Temple and Schur bounds for Cu₅ as a 5-site fragment of the triangular lattice

All 5 sites are Cu²⁺ (s = 1/2). H = Σ J Sᵢ·Sⱼ over 5 bonds (model values, cm⁻¹):
J = 120 on 1–3
J = 100 on 1–4, 4–5
J = 90 on 2–3
J = 60 on 3–4
Bound E(S), the lowest energy of total spin S, and find the ground state's spin.

Bounds are rounded outwards (lower ones down, upper ones up), and the squared elements w and the terms of Schur's sum are rounded up. Errors and differences come from the printed numbers.

With S(…) summing spins, H is H₀ = 120 S₁·S₃ + 100 S(1,3,5)·S₄ plus V = 90 S₂·S₃ − 40 S₃·S₄. If S(1,3), S(1,3,5) and S(1,3,4,5) have spins a, b and c, H₀ has Kambe's levels ε = 60 a(a+1) − 50 b(b+1) + 50 c(c+1) − 127.5. Piece by piece,
  90 S₂·S₃ ≥ −90×(1/2)×(1/2 + 1) = −67.5
  −40 S₃·S₄ ≥ −40×(1/2)×(1/2) = −10
So V ≥ −67.5 − 10 = −77.5.

By Weyl, a sector's nth level is at least its nth ε − 77.5; ρ is this bound for n = 2. Its first Kambe state has ⟨H⟩ = η ≥ E, where each bond of V adds J × projection factors × the dot product of the groups it joins. V's squared elements w to other states follow from 6j symbols, and only nonzero ones are listed. Temple gives E ≥ η − Σw/(ρ − η) if η < ρ. The Schur complement gives E ≥ L if L < ρ and Σ w/(ε − 77.5 − L) ≤ η − L.

S = 1/2, 5 multiplets: (a, b, c) = (0, 1/2, 0) at ε = −165, (1, 3/2, 1) at −95, (0, 1/2, 1) at −65, (1, 1/2, 0) at −45, …
  η = −165 + 0 + 0 = −165, and ρ = −172.5.
  To (1, 3/2, 1) at −95: w = 90²×1/8 = 1012.5
  To (1, 1/2, 0) at −45: w = 40²×3/16 = 300
  To (1, 1/2, 1) at 55: w = 90²×1/16 = 506.25
  Temple fails, as η ≥ ρ.
  Schur: L = −203.9 works, as 1012.5/31.4 + 300/81.4 + 506.25/181.4 ≤ 32.25 + 3.69 + 2.8 = 38.74 ≤ 38.9.

S = 3/2, 4 multiplets: (a, b, c) = (1, 3/2, 1) at ε = −95, (0, 1/2, 1) at −65, (1, 1/2, 1) at 55, (1, 3/2, 2) at 105.
  η = −95 + 90×(5/12)×(1/2) − 40×(1/3)×(−5/4) = −715/12, between −59.59 and −59.58, and ρ = −142.5.
  To (0, 1/2, 1) at −65: w = (90 − 4×40)²×1/96 < 51.05
  To (1, 1/2, 1) at 55: w = (90 − 4×40)²×1/288 < 17.02
  To (1, 3/2, 2) at 105: w = 90²×5/192 < 211
  Temple fails, as η ≥ ρ.
  Schur: L = −143.2 works, as 51.05/0.7 + 17.02/120.7 + 211/170.7 ≤ 72.93 + 0.15 + 1.24 = 74.32 ≤ 83.61.

Diagonalization certifies −189.35 ≤ E(1/2) ≤ −189.34. Errors from that upper end, relative to η − E ≈ −165 + 189.34 = 24.34, with Schur and Ritz keeping the lowest Kambe states exactly:
  Weyl: ≥ −242.5 (218%)
  1 state: ≥ −203.9 (60%), ≤ −165 (100%)
  2 states: ≥ −198.9 (39%), ≤ −180.6 (36%)
  3 states: ≥ −196.5 (29%), ≤ −182.8 (27%)
  4 states: ≥ −189.86 (2.1%), ≤ −187.4 (8.0%)
With the true second level, about −122.50, in place of ρ, Temple's formula would give −165 − 1818.75/42.5 ≈ −207.8, an error of 76%.

For other spins Weyl gives E(5/2) ≥ 27.5 from (1, 3/2, 2). So S = 1/2 is lowest, by between −143.2 + 189.34 = 46.14 and −59.58 + 189.35 = 129.77 cm⁻¹.